H₅⁴⁺ as a centred square: a lower bound from the local energy, built term by term

An electron moves around these fixed nuclei, with positions (x, y, z) in bohr:
  1: charge 1 at (0, 0, 0)
  2: charge 1 at (5, 0, 0)
  3: charge 1 at (0, 5, 0)
  4: charge 1 at (−5, 0, 0)
  5: charge 1 at (0, −5, 0)
E is the ground-state energy. In atomic units, without the constant repulsion between the nuclei, H = −∇²/2 + V, where V is the sum over the nuclei of −(charge)/(distance from the nucleus). Write Δ for ∇².
A variational calculation with many Gaussians gives E ≈ −1.3038 (computed). The task is to prove a lower bound without a basis set.

Terms that are alike share a coefficient, and are written as sums:
  Σ is over all the nuclei
  Σ_A is over nucleus 1
  Σ_B is over nuclei 2, 3, 4 and 5
  Σ_K is over the pairs (1, 2), (1, 3), (1, 4) and (1, 5), 5.0 apart
  Σ_L is over the pairs (2, 3), (2, 5), (3, 4) and (4, 5), 7.1 apart
  Σ_T is over the triples (1, 2, 3), (1, 2, 5), (1, 3, 4) and (1, 4, 5)
Inside a sum, a, b and d are the electron's distances from the first, second and third nucleus. So |∇a| = 1 and Δa = 2/a, and c = ∇a·∇b is the cosine of the angle between the directions to the two nuclei. Also r² = x² + y² + z².

The local energy of φ = exp(−S) is
  W = Hφ/φ = V + ΔS/2 − |∇S|²/2.
For any state ψ, integration by parts gives ⟨ψ|H − W|ψ⟩ = ∫|∇ψ − ψ∇φ/φ|²/2 ≥ 0, so E ≥ inf W (Barta's inequality). Here S must be finite inside the region. It may have cusps, but no kink across a surface, which would add a delta function to W. W is concave in the coefficients of S, so optimizing them is a convex problem with one constraint for each configuration, and only a few constraints are active. Adding a multiple of f to S changes W at the rate Δf/2 − ∇S·∇f. It can raise the best bound by at most its coefficient times the sum of these rates, weighted by the active constraints' Lagrange multipliers. Limits are for ε → 0⁺. Where W diverges, the constraint is that its leading coefficient is not negative, and the rates are those of that coefficient. The rates use the printed coefficients. Multipliers and optimized values are only computed. The multipliers add up to 1, apart from those where W diverges, and negligible ones are left out. “Proved” means that W ≥ the bound was verified for all configurations by interval arithmetic on boxes, with 1/r as a coordinate far away, and with each pole bounded through its coefficient. Proved bounds are rounded down, and the gaps and their percentages come from the bounds and E as printed.

Start with S = α Σ_A(a) + β Σ_B(a), a product of orbitals on all the nuclei. W's poles at the nuclei must not be negative, so α ≥ 1 and β ≥ 1. But far away all the ∇a are parallel, so |∇S|² tends to at least 25, and the best bound is only −25/2. S needs each cusp only near its own nucleus.

Each new term comes from a scan of simple ones, with additive constants sized from the variational calculation. Every candidate in turn is added, with all the coefficients roughly optimized, and one is picked by how close its bound comes to the computed E, with a penalty for a long formula. The other candidates shown are sampled afterwards, favouring those that gain, but leaving out any that beat it or nearly tie. Pairs of the candidates shown are tried too, though some may be skipped. A pair is kept only if it looks clearly better than those tried that include the term picked and have no tiny coefficient. The search also tries dropping a term that it added earlier, or changing any additive constant in it. These tries are reported only when they are adopted.

Round 1. About 120 candidates are tried for a term γf, including these:
  f = Σ_K((a − b)²/(a + b)²), Δf = Σ_K(4(a − b)/(a(a + b)²) − 4(a − b)/(b(a + b)²) + 4(1 − c)/(a + b)² − 4(a − b)²/(a(a + b)³) − 4(a − b)²/(b(a + b)³) + 12(1 + c)(a − b)²/(a + b)⁴).
  f = Σ_K(ln(5 + (a − b)²)), Δf = Σ_K(4(a − b)/(a(5 + (a − b)²)) − 4(a − b)/(b(5 + (a − b)²)) + 4(1 − c)/(5 + (a − b)²) + 8(a − b)²(c − 1)/(5 + (a − b)²)²).
  f = Σ_K(ln(a² + b²)), Δf = Σ_K(12/(a² + b²) − 4a²/(a² + b²)² − 4b²/(a² + b²)² − 8abc/(a² + b²)²).
  f = ln(Σ(1/(5 + a))), for which, with m for the sum, ∇m = Σ((−1/(5 + a)²)∇a), Δm = Σ(2/(5 + a)³ − 2/(a(5 + a)²)) and Δf = Δm/m − |∇m|²/m².
  f = Σ_L(ln(5 + (a − b)²)), Δf = Σ_L(4(a − b)/(a(5 + (a − b)²)) − 4(a − b)/(b(5 + (a − b)²)) + 4(1 − c)/(5 + (a − b)²) + 8(a − b)²(c − 1)/(5 + (a − b)²)²).
  f = ln(Σ(a)), for which, with m for the sum, ∇m = Σ((1)∇a), Δm = Σ(2/a) and Δf = Δm/m − |∇m|²/m².
  f = ln(2 Σ_A(exp(−0.8a)) + Σ_B(exp(−0.8a))).
With all the coefficients optimized again:
  f | best γ | bound
  Σ_K((a − b)²/(a + b)²) | −0.88 | −1.836
  Σ_K(ln(5 + (a − b)²)) | −1.2 | −2.088
  Σ_K(ln(a² + b²)) | no gain (meaning under about 1% of what is left to gain)
  ln(Σ(1/(5 + a))) | −18 | −1.526
  Σ_L(ln(5 + (a − b)²)) | −1.3 | −3.404
  ln(Σ(a)) | 48 | −7.345
  ln(2 Σ_A(exp(−0.8a)) + Σ_B(exp(−0.8a))) | −1.2 | −1.333
Keep ln(2 Σ_A(exp(−0.8a)) + Σ_B(exp(−0.8a))), so that S = α Σ_A(a) + β Σ_B(a) + γ ln(2 Σ_A(exp(−0.8a)) + Σ_B(exp(−0.8a))).
With γ = −1.22, β = 0.066 and α = 0.06, E ≥ −1.334 is proved, which leaves a gap of 0.030 to the computed E.
At the optimum, the active constraints are:
  (1) (1.1, 1.1, 0.8), 1.7 from nucleus 1: multiplier 1
  (2) (ε, 0, 0), on nucleus 1: εW → α − 0.772γ − 1 (to three digits), multiplier 0.35
  (3) (ε, 5, 0), on nucleus 3: εW → β − 0.766γ − 1 (to three digits), multiplier 0.034

Round 2. About 120 candidates are tried for a term δf, including these:
  f = ln(0.7 Σ_A(exp(−a)) + Σ_B(exp(−a))).
  f = z²/√(5 + r²), Δf = −7z²/((5 + r²)√(5 + r²)) + 3r²z²/((5 + r²)²√(5 + r²)) + 2/√(5 + r²).
  f = ln(Σ(1/(0.5 + a))), for which, with m for the sum, ∇m = Σ((−1/(0.5 + a)²)∇a), Δm = Σ(2/(0.5 + a)³ − 2/(a(0.5 + a)²)) and Δf = Δm/m − |∇m|²/m².
  f = Σ_K(1/(2 + ab)), Δf = Σ_K(−2a/(b(2 + ab)²) − 2b/(a(2 + ab)²) − 2c/(2 + ab)² + 2a²/(2 + ab)³ + 2b²/(2 + ab)³ + 4abc/(2 + ab)³).
  f = Σ_B(ln(5 + a²)), Δf = Σ_B(6/(5 + a²) − 4a²/(5 + a²)²).
With all the coefficients optimized again:
  f | rates at (1), (2), (3) | weighted sum | best δ | bound
  ln(0.7 Σ_A(exp(−a)) + Σ_B(exp(−a))) | 0.41, −0.96, −0.99 | 0.040 | 0.31 | −1.3215
  z²/√(5 + r²) | 0.047, 0, 0 | 0.047 | no gain
  ln(Σ(1/(0.5 + a))) | 0.12, −1.5, −1.6 | −0.46 | −0.012 | −1.3289
  Σ_K(1/(2 + ab)) | 0.14, −5.0, −1.3 | −1.7 | −0.0050 | −1.3291
  Σ_B(ln(5 + a²)) | 0.0018, 0, 0 | 0.0018 | no gain
Keep ln(0.7 Σ_A(exp(−a)) + Σ_B(exp(−a))), so that S = α Σ_A(a) + β Σ_B(a) + γ ln(2 Σ_A(exp(−0.8a)) + Σ_B(exp(−0.8a))) + δ ln(0.7 Σ_A(exp(−a)) + Σ_B(exp(−a))).
With δ = 0.31, γ = −1.64, β = 0.052 and α = 0.033, E ≥ −1.3217 is proved, which leaves a gap of 0.018.
At the optimum, the active constraints are:
  (1) (0, 0, 1.11), 1.1 from nucleus 1: multiplier 0.82
  (2) (0, 2.4, 0), 2.4 from nucleus 1: multiplier 0.18
  (3) (ε, 0, 0), on nucleus 1: εW → α − 0.772γ − 0.963δ − 1 (to three digits), multiplier 0.15
  (4) (ε, 5, 0), on nucleus 3: εW → β − 0.766γ − 0.994δ − 1 (to three digits), multiplier 0.035

Round 3. About 110 candidates are tried for a term ηf, including these:
  f = Σ_K(a/(5 + b)), Δf = Σ_K(2/(a(5 + b)) − 2a/(b(5 + b)²) − 2c/(5 + b)² + 2a/(5 + b)³).
  f = Σ_L(ln(a + b)), Δf = Σ_L(2/(a(a + b)) + 2/(b(a + b)) − 2(1 + c)/(a + b)²).
  f = Σ_K(ln(a² + b²)).
  f = Σ_L(1/(a² + b²)), Δf = Σ_L(−12/(a² + b²)² + 8a²/(a² + b²)³ + 8b²/(a² + b²)³ + 16abc/(a² + b²)³).
With all the coefficients optimized again:
  f | rates at (1), (2), (3), (4) | weighted sum | best η | bound
  Σ_K(a/(5 + b)) | −0.052, −0.10, 0.40, −0.20 | −0.0076 | −0.56 | −1.3168
  Σ_L(ln(a + b)) | −0.061, 0.10, 0, 0.28 | −0.022 | −0.037 | −1.3210
  Σ_K(ln(a² + b²)) | −0.11, 0.20, 0, 0 | −0.054 | −0.065 | −1.3188
  Σ_L(1/(a² + b²)) | 0.0040, −0.0018, 0, 0 | 0.0030 | 0.32 | −1.3209
Keep Σ_K(a/(5 + b)), so that S = α Σ_A(a) + β Σ_B(a) + γ ln(2 Σ_A(exp(−0.8a)) + Σ_B(exp(−0.8a))) + δ ln(0.7 Σ_A(exp(−a)) + Σ_B(exp(−a))) + η Σ_K(a/(5 + b)).
With η = −0.6, δ = 0.33, γ = −1.61, β = 0.041 and α = 0.316, E ≥ −1.3174 is proved, which leaves a gap of 0.014.
At the optimum, the active constraints are:
  (1) (1.04, 1.04, 0), 1.5 from nucleus 1: multiplier 0.41
  (2) (0, 0, 1.1), 1.1 from nucleus 1: multiplier 0.32
  (3) (0, 2.3, 0), 2.3 from nucleus 1: multiplier 0.23
  (4) (6.2, 0, 0), 1.2 from nucleus 2: multiplier 0.04
  (5) (ε, 0, 0), on nucleus 1: εW → α − 0.772γ − 0.963δ + 0.4η − 1 (to three digits), multiplier 0.24

Round 4. About 100 candidates are tried for a term ζf, including these:
  f = ln(Σ(1/(1 + a²))), for which, with m for the sum, ∇m = Σ((−2a/(1 + a²)²)∇a), Δm = Σ(8a²/(1 + a²)³ − 6/(1 + a²)²) and Δf = Δm/m − |∇m|²/m².
  f = x²y²/(0.5 + r²)², Δf = 2x²/(0.5 + r²)² + 2y²/(0.5 + r²)² − 44x²y²/(0.5 + r²)³ + 24r²x²y²/(0.5 + r²)⁴.
  f = Σ_K(ln(a² + b²)).
  f = ln(Σ(1/(0.5 + a)²)), for which, with m for the sum, ∇m = Σ((−2/(0.5 + a)³)∇a), Δm = Σ(6/(0.5 + a)⁴ − 4/(a(0.5 + a)³)) and Δf = Δm/m − |∇m|²/m².
With all the coefficients optimized again:
  f | rates at (1), (2), (3), (4), (5) | weighted sum | best ζ | bound
  ln(Σ(1/(1 + a²))) | 0.33, 0.23, 0.14, 0.57, 0 | 0.26 | 0.0020 | −1.3164
  x²y²/(0.5 + r²)² | −0.53, 0, 0.16, 0.025, 0 | −0.18 | −0.0012 | −1.3166
  Σ_K(ln(a² + b²)) | 0.163, −0.101, 0.174, −1.29, 0 | 0.023 | 0.14 | −1.3147
  ln(Σ(1/(0.5 + a)²)) | 0.45, 0.56, 0.14, 0.90, −3.9 | −0.50 | −0.00049 | −1.3166
Keep Σ_K(ln(a² + b²)), so that S = α Σ_A(a) + β Σ_B(a) + γ ln(2 Σ_A(exp(−0.8a)) + Σ_B(exp(−0.8a))) + δ ln(0.7 Σ_A(exp(−a)) + Σ_B(exp(−a))) + η Σ_K(a/(5 + b)) + ζ Σ_K(ln(a² + b²)).
With ζ = 0.13, η = −1.66, δ = 0.33, γ = −1.55, β = −0.075 and α = 0.786, E ≥ −1.315 is proved, which leaves a gap of 0.011.
At the optimum, the active constraints are:
  (1) (1.3, 1.3, 0.5), 1.9 from nucleus 1: multiplier 0.65
  (2) (0.7, 2.4, 0.3), 2.5 from nucleus 1: multiplier 0.23
  (3) (0.2, 0.2, 0), 0.28 from nucleus 1: multiplier 0.09
  (4) (6.6, 0, 0), 1.6 from nucleus 2: multiplier 0.03
  (5) (ε, 0, 0), on nucleus 1: εW → α − 0.772γ − 0.963δ + 0.4η − 1 (to three digits), multiplier 0.12

Round 5. About 100 candidates are tried for a term κf, including these:
  f = Σ_T(ln(a + b + d)).
  f = ln(2 Σ_A(exp(−2a)) + Σ_B(exp(−2a))).
  f = ln(Σ(exp(−0.5a))), for which, with m for the sum, ∇m = Σ((−0.5 exp(−0.5a))∇a), Δm = Σ((0.25 − 1/a) exp(−0.5a)) and Δf = Δm/m − |∇m|²/m².
  f = Σ_K((a − b)³), Δf = Σ_K(−6a²/b + 30a + 6b²/a − 30b − 12ac + 12bc).
  f = Σ_L(ab/(a + b)), Δf = Σ_L(2a/(b(a + b)) + 2b/(a(a + b)) + 2c/(a + b) − 2a(2 + c)/(a + b)² − 2b(2 + c)/(a + b)² + 4ab(1 + c)/(a + b)³).
With all the coefficients optimized again:
  f | rates at (1), (2), (3), (4), (5) | weighted sum | best κ | bound
  Σ_T(ln(a + b + d)) | −0.135, −0.0680, 1.08, −0.648, 0.400 | 0.022 | 0.056 | −1.3139
  ln(2 Σ_A(exp(−2a)) + Σ_B(exp(−2a))) | 0.84, 1.4, −5.1, 1.4, −2.0 | 0.21 | 0.021 | −1.3124
  ln(Σ(exp(−0.5a))) | 0.12, 0.026, −0.89, 0.39, −0.38 | −0.030 | −0.062 | −1.3138
  Σ_K((a − b)³) | −43, −11, 540, −39, 300 | 53 | 0.000029 | −1.3140
  Σ_L(ab/(a + b)) | 0.071, 0.31, 0.20, −2.3, 0 | 0.066 | 0.014 | −1.3141
Keep ln(2 Σ_A(exp(−2a)) + Σ_B(exp(−2a))), so that S = α Σ_A(a) + β Σ_B(a) + γ ln(2 Σ_A(exp(−0.8a)) + Σ_B(exp(−0.8a))) + δ ln(0.7 Σ_A(exp(−a)) + Σ_B(exp(−a))) + η Σ_K(a/(5 + b)) + ζ Σ_K(ln(a² + b²)) + κ ln(2 Σ_A(exp(−2a)) + Σ_B(exp(−2a))).
With κ = 0.02, ζ = 0.17, η = −1.8, δ = 0.38, γ = −1.58, β = −0.109 and α = 0.907, E ≥ −1.3129 is proved, which leaves a gap of 0.0091.

In all, S = 0.907 Σ_A(a) − 0.109 Σ_B(a) − 1.58 ln(2 Σ_A(exp(−0.8a)) + Σ_B(exp(−0.8a))) + 0.38 ln(0.7 Σ_A(exp(−a)) + Σ_B(exp(−a))) − 1.8 Σ_K(a/(5 + b)) + 0.17 Σ_K(ln(a² + b²)) + 0.02 ln(2 Σ_A(exp(−2a)) + Σ_B(exp(−2a)))
gives E ≥ −1.3129. The gap is 0.70% of the binding energy, −E.